Bounding H² instead of H: seven Pauli strings on five qubits

Each site has a spin ½ with Pauli matrices X, Y, Z, and a string is a product of these. Enclose the lowest eigenvalue E₀ of
  (a) H = −2X₁Y₂ − 3X₁X₃ − 2Z₁X₅ − 3Y₂Z₃ − 3Z₁Z₂Z₅ + Z₁X₄X₅ − 4Z₃X₄Y₅
  (b) H = X₁Y₂ + X₁X₃ − Z₁X₅ + Y₂Z₃ − Z₁Z₂Z₅ + Z₁X₄X₅ + Z₃X₄Y₅
  (c) H = 3X₁Y₂ + 3X₁X₃ − 2Z₁X₅ + Y₂Z₃ − 2Z₁Z₂Z₅ − Z₁X₄X₅ − 4Z₃X₄Y₅

Bounds are rounded outwards (lower ones down, upper ones up). Percentages come from the rounded numbers as printed.

(a) A sum Σ aP of mutually anticommuting strings squares to Σ a², so it is at least −√(Σ a²). Splitting the terms into such groups,
  −2X₁Y₂ + Z₁X₄X₅ ≥ −√(4 + 1) = −√5
  −3X₁X₃ − 2Z₁X₅ − 3Z₁Z₂Z₅ − 4Z₃X₄Y₅ ≥ −√(9 + 4 + 9 + 16) = −√38
  −3Y₂Z₃ ≥ −3
and E₀ ≥ −3 − √5 − √38 ≥ −11.4005.

In H², only commuting pairs leave cross terms:
  2(−2X₁Y₂)(−3X₁X₃) = 12Y₂X₃
  2(−2X₁Y₂)(−3Y₂Z₃) = 12X₁Z₃
  2(−2X₁Y₂)(−3Z₁Z₂Z₅) = 12Y₁X₂Z₅
  2(−2X₁Y₂)(−4Z₃X₄Y₅) = 16X₁Y₂Z₃X₄Y₅
  2(−2Z₁X₅)(−3Y₂Z₃) = 12Z₁Y₂Z₃X₅
  2(−2Z₁X₅)(Z₁X₄X₅) = −4X₄
  2(−3Y₂Z₃)(Z₁X₄X₅) = −6Z₁Y₂Z₃X₄X₅
  2(−3Y₂Z₃)(−4Z₃X₄Y₅) = 24Y₂X₄Y₅
So H² = 52 + 12Y₂X₃ + 12X₁Z₃ + 12Y₁X₂Z₅ + 16X₁Y₂Z₃X₄Y₅ + 12Z₁Y₂Z₃X₅ − 4X₄ − 6Z₁Y₂Z₃X₄X₅ + 24Y₂X₄Y₅.

Grouping again,
  12Y₂X₃ + 12Y₁X₂Z₅ + 16X₁Y₂Z₃X₄Y₅ ≤ √(144 + 144 + 256) = 4√34
  12X₁Z₃ − 6Z₁Y₂Z₃X₄X₅ ≤ √(144 + 36) = 6√5
  12Z₁Y₂Z₃X₅ + 24Y₂X₄Y₅ ≤ √(144 + 576) = 12√5
  −4X₄ ≤ 4
Thus H² ≤ 56 + 18√5 + 4√34 and E₀ ≥ −10.935.

For an upper bound, start from the uniform mixture with X₁Y₂ = Y₂Z₃ = Z₃X₄Y₅ = 1. With c = cos θ and s = sin θ, U = exp(iθG/2) has U†PU = cP + i·sPG if P anticommutes with G. Apply U in turn for
  G = X₁Y₂Y₃, c₁ = 12/13, s₁ = −5/13
  G = Z₁X₂Z₃Z₅, c₂ = 12/13, s₂ = −5/13
  G = Z₁Z₃X₄Z₅, c₃ = 24/25, s₃ = 7/25
Only products of the fixed strings have nonzero means in the starting state, so ⟨X₁Y₂⟩ = c₃ = 24/25, ⟨X₁X₃⟩ = −s₁ = 5/13, ⟨Z₁X₅⟩ = c₁c₂s₃ = 1008/4225, ⟨Y₂Z₃⟩ = c₁c₂ = 144/169, ⟨Z₁Z₂Z₅⟩ = −c₁s₂ = 60/169, ⟨Z₁X₄X₅⟩ = 0, ⟨Z₃X₄Y₅⟩ = c₁c₂c₃ = 3456/4225. This gives ⟨H⟩ = −2·(24/25) − 3·(5/13) − 2·(1008/4225) − 3·(144/169) − 3·(60/169) − 4·(3456/4225) ≤ −10.4442.

Hence −10.935 ≤ E₀ ≤ −10.4442, a gap of 4.7% of the trial energy's depth below the spectrum's mean (at 0). Numerically (uncertified) E₀ ≈ −10.7936, so the upper bound has 71% of the slack.

(b) Grouping the terms,
  X₁Y₂ − Z₁X₅ ≥ −√(1 + 1) = −√2
  X₁X₃ + Z₁X₄X₅ − Z₁Z₂Z₅ + Z₃X₄Y₅ ≥ −√(1 + 1 + 1 + 1) = −2
  Y₂Z₃ ≥ −1
and E₀ ≥ −3 − √2 ≥ −4.4143.

The cross terms are
  2(X₁Y₂)(X₁X₃) = 2Y₂X₃
  2(X₁Y₂)(Y₂Z₃) = 2X₁Z₃
  2(X₁Y₂)(−Z₁Z₂Z₅) = −2Y₁X₂Z₅
  2(X₁Y₂)(Z₃X₄Y₅) = 2X₁Y₂Z₃X₄Y₅
  2(−Z₁X₅)(Y₂Z₃) = −2Z₁Y₂Z₃X₅
  2(−Z₁X₅)(Z₁X₄X₅) = −2X₄
  2(Y₂Z₃)(Z₁X₄X₅) = 2Z₁Y₂Z₃X₄X₅
  2(Y₂Z₃)(Z₃X₄Y₅) = 2Y₂X₄Y₅
So H² = 7 + 2Y₂X₃ + 2X₁Z₃ − 2Y₁X₂Z₅ + 2X₁Y₂Z₃X₄Y₅ − 2Z₁Y₂Z₃X₅ − 2X₄ + 2Z₁Y₂Z₃X₄X₅ + 2Y₂X₄Y₅.

Grouping again,
  2Y₂X₃ + 2X₁Z₃ − 2Z₁Y₂Z₃X₅ − 2Y₁X₂Z₅ ≤ √(4 + 4 + 4 + 4) = 4
  2Z₁Y₂Z₃X₄X₅ + 2Y₂X₄Y₅ ≤ √(4 + 4) = 2√2
  −2X₄ + 2X₁Y₂Z₃X₄Y₅ ≤ 4 (term by term)
Thus H² ≤ 15 + 2√2 and E₀ ≥ −4.2224.

For an upper bound, take these blocks side by side (unnormalized, with Z = 1 on ↑):
  7|↑↑↑⟩ + (3 − 4i)|↑↑↓⟩ + (1 + 5i)|↑↓↑⟩ + (6 + 4i)|↑↓↓⟩ + (−4 − 3i)|↓↑↑⟩ + 7i|↓↑↓⟩ + (4 − 6i)|↓↓↑⟩ + (−5 + i)|↓↓↓⟩ on sites 1, 2 and 5, with ⟨X₁⟩ = ⟨Y₅⟩ = −27/38, ⟨Y₂⟩ = 71/76, ⟨X₁Y₂⟩ = −59/76, ⟨Z₁X₅⟩ = 47/76, ⟨Z₁Z₂Z₅⟩ = 25/76
  |↑↑⟩ − |↑↓⟩ + 5|↓↑⟩ − 5|↓↓⟩ on sites 3 and 4, with ⟨X₃⟩ = 5/13, ⟨Z₃⟩ = −12/13, ⟨X₄⟩ = −1, ⟨Z₃X₄⟩ = 12/13
A term's mean is the product of its parts' means in the blocks. This gives ⟨H⟩ = −59/76 + (−27/38)·(5/13) − 47/76 + (71/76)·(−12/13) − 25/76 + (47/76)·(−1) + (12/13)·(−27/38) = −1021/247 ≤ −4.1336.

Hence −4.2224 ≤ E₀ ≤ −4.1336, a gap of 2.1% of the trial energy's depth below the spectrum's mean (at 0). Numerically E₀ ≈ −4.1623, so the lower bound has 68% of the slack.

(c) Grouping the terms,
  3X₁Y₂ − Z₁X₄X₅ ≥ −√(9 + 1) = −√10
  3X₁X₃ − 2Z₁X₅ − 2Z₁Z₂Z₅ − 4Z₃X₄Y₅ ≥ −√(9 + 4 + 4 + 16) = −√33
  Y₂Z₃ ≥ −1
and E₀ ≥ −1 − √10 − √33 ≥ −9.9069.

The cross terms are
  2(3X₁Y₂)(3X₁X₃) = 18Y₂X₃
  2(3X₁Y₂)(Y₂Z₃) = 6X₁Z₃
  2(3X₁Y₂)(−2Z₁Z₂Z₅) = −12Y₁X₂Z₅
  2(3X₁Y₂)(−4Z₃X₄Y₅) = −24X₁Y₂Z₃X₄Y₅
  2(−2Z₁X₅)(Y₂Z₃) = −4Z₁Y₂Z₃X₅
  2(−2Z₁X₅)(−Z₁X₄X₅) = 4X₄
  2(Y₂Z₃)(−Z₁X₄X₅) = −2Z₁Y₂Z₃X₄X₅
  2(Y₂Z₃)(−4Z₃X₄Y₅) = −8Y₂X₄Y₅
So H² = 44 + 18Y₂X₃ + 6X₁Z₃ − 12Y₁X₂Z₅ − 24X₁Y₂Z₃X₄Y₅ − 4Z₁Y₂Z₃X₅ + 4X₄ − 2Z₁Y₂Z₃X₄X₅ − 8Y₂X₄Y₅.

Grouping again,
  18Y₂X₃ − 12Y₁X₂Z₅ − 24X₁Y₂Z₃X₄Y₅ ≤ √(324 + 144 + 576) = 6√29
  6X₁Z₃ − 2Z₁Y₂Z₃X₄X₅ ≤ √(36 + 4) = 2√10
  −4Z₁Y₂Z₃X₅ − 8Y₂X₄Y₅ ≤ √(16 + 64) = 4√5
  4X₄ ≤ 4
Thus H² ≤ 48 + 4√5 + 2√10 + 6√29 and E₀ ≥ −9.7765.

For an upper bound, start from the uniform mixture with X₁Y₂ = Y₂Z₃ = −1, Z₃X₄Y₅ = 1. Apply U in turn for
  G = X₁Y₂Y₃, c₁ = 15/17, s₁ = −8/17
  G = Z₁X₂Z₃Z₅, c₂ = 12/13, s₂ = 5/13
  G = Y₁Y₂X₅, c₃ = 40/41, s₃ = −9/41
Then ⟨X₁Y₂⟩ = −c₃ = −40/41, ⟨X₁X₃⟩ = s₁c₃ = −320/697, ⟨Z₁X₅⟩ = −s₃ = 9/41, ⟨Y₂Z₃⟩ = −c₁c₂ = −180/221, ⟨Z₁Z₂Z₅⟩ = c₁s₂c₃ = 3000/9061, ⟨Z₁X₄X₅⟩ = 0, ⟨Z₃X₄Y₅⟩ = c₁c₂c₃ = 7200/9061. This gives ⟨H⟩ = 3·(−40/41) + 3·(−320/697) − 2·(9/41) − 180/221 − 2·(3000/9061) − 4·(7200/9061) ≤ −9.3983.

Hence −9.7765 ≤ E₀ ≤ −9.3983, a gap of 4.0% of the trial energy's depth below the spectrum's mean (at 0). Numerically E₀ ≈ −9.6922, so the upper bound has 78% of the slack.